The hyperfine ground state of a quantum dot with 80 nuclei

A spin 1/2, S₁, has H = Σ A S₁·I (model values, MHz) with 6 × ⁷¹Ga (I = 3/2, A = 60), 12 × ⁷⁵As (I = 3/2, A = 50), 12 × ¹¹⁵In (I = 9/2, A = 20) and 50 × ⁷⁵As (I = 3/2, A = 15). Bound the lowest energy E₀.

Bounds are rounded outwards (lower ones down, upper ones up), term by term in the sums for δ and for the coupled state. Errors come from the printed bounds.

E₀ is at least the sum of the minima of H's parts, and for spins a ≤ b a dot product lies between −a(b+1) and ab. Nucleus by nucleus, E₀ ≥ −6×60×(1/2)×(3/2 + 1) − 12×50×(1/2)×(3/2 + 1) − 12×20×(1/2)×(9/2 + 1) − 50×15×(1/2)×(3/2 + 1) = −2797.5.

Call the groups' total spins S₂ to S₅. A star of bonds has no sign problem, so by Perron–Frobenius the ground state has each at its largest size, K = 6×3/2 = 9 for S₂, 12×3/2 = 18 for S₃, 12×9/2 = 54 for S₄ and 50×3/2 = 75 for S₅. Lieb–Mattis gives its total spin, S = |9 + 18 + 54 + 75 − 1/2| = 311/2. The collinear state gives E₀ ≤ −(1/2)×(60×9 + 50×18 + 20×54 + 15×75) = −1822.5, and group by group E₀ ≥ −60×(1/2)×(9 + 1) − 50×(1/2)×(18 + 1) − 20×(1/2)×(54 + 1) − 15×(1/2)×(75 + 1) = −1895.

Slice the couplings into nested layers, each with one coupling to a sum of spins S(…):
  10 S₁·S₂ ≥ −10×(1/2)×(9 + 1) = −50
  30 S₁·S(2,3) ≥ −30×(1/2)×(27 + 1) = −420
  5 S₁·S(2,3,4) ≥ −5×(1/2)×(81 + 1) = −205
  15 S₁·S(2,3,4,5) ≥ −15×(1/2)×(156 + 1) = −1177.5
So E₀ ≥ −1852.5.

For spin 1/2 and A > 0 the ground state has every group up and the central spin down, mixed with single flip-flops. Its energy is −ΣAK/2 − δ, where the secular equation reads δ = Σ A²K/(2ΣAK + 2δ − A). Here 2ΣAK = 7290 and A²K = 60²×9 = 32400, 50²×18 = 45000, 20²×54 = 21600, 15²×75 = 16875. The right side falls with δ, so upper and lower bounds alternate, starting from half the largest A:
  δ ≤ 30 gives δ ≥ 32400/7290 + 45000/7300 + 21600/7330 + 16875/7335 ≥ 4.44 + 6.16 + 2.94 + 2.3 = 15.84
  δ ≥ 15.84 gives δ ≤ 32400/7261.68 + 45000/7271.68 + 21600/7301.68 + 16875/7306.68 ≤ 4.47 + 6.19 + 2.96 + 2.31 = 15.93
So E₀ ≥ −(7290/4 + 15.93) = −1838.43, and E₀ ≤ −1838.34.

From above, couple spins of sizes a and b to c (a ⊗ b → c), step by step. In a coupled state Sᵢ acts as gᵢS(X) (projection theorem), with g = 1 at first. Joining X to Y adds the energy G times the product S(X)·S(Y), where G = Σ A gᵢgⱼ over the bonds between them:
  Align S(2,3,4,5) to 156: g = 3/52 for spin 9, 3/26 for spin 18, 9/26 for spin 54 and 25/52 for spin 75.
  S₁ with S(2,3,4,5), 1/2 ⊗ 156 → 311/2: product (24335.75 − 0.75 − 24492)/2 = −78.5, G = 60×(3/52) + 50×(3/26) + 20×(9/26) + 15×(25/52) = 1215/52, energy < −1834.1.
So E₀ ≤ −1834.1, with S = 311/2.

Diagonalizing 5 states certifies −1838.418 ≤ E₀ ≤ −1838.417 MHz. Measured from the upper end, and relative to the 15.917 that it gains below the collinear state, the errors are 6026% for nuclei, 355% for groups, 88% for layers, 0.082% for δ's lower bound on E₀ and 27% for the coupled state. At total Sᶻ = 311/2, ⟨Sᶻ⟩ ≈ −0.496 for S₁, 8.999 for S₂, 17.998 for S₃, 53.999 for S₄ and 74.999 for S₅, which add up to it apart from rounding.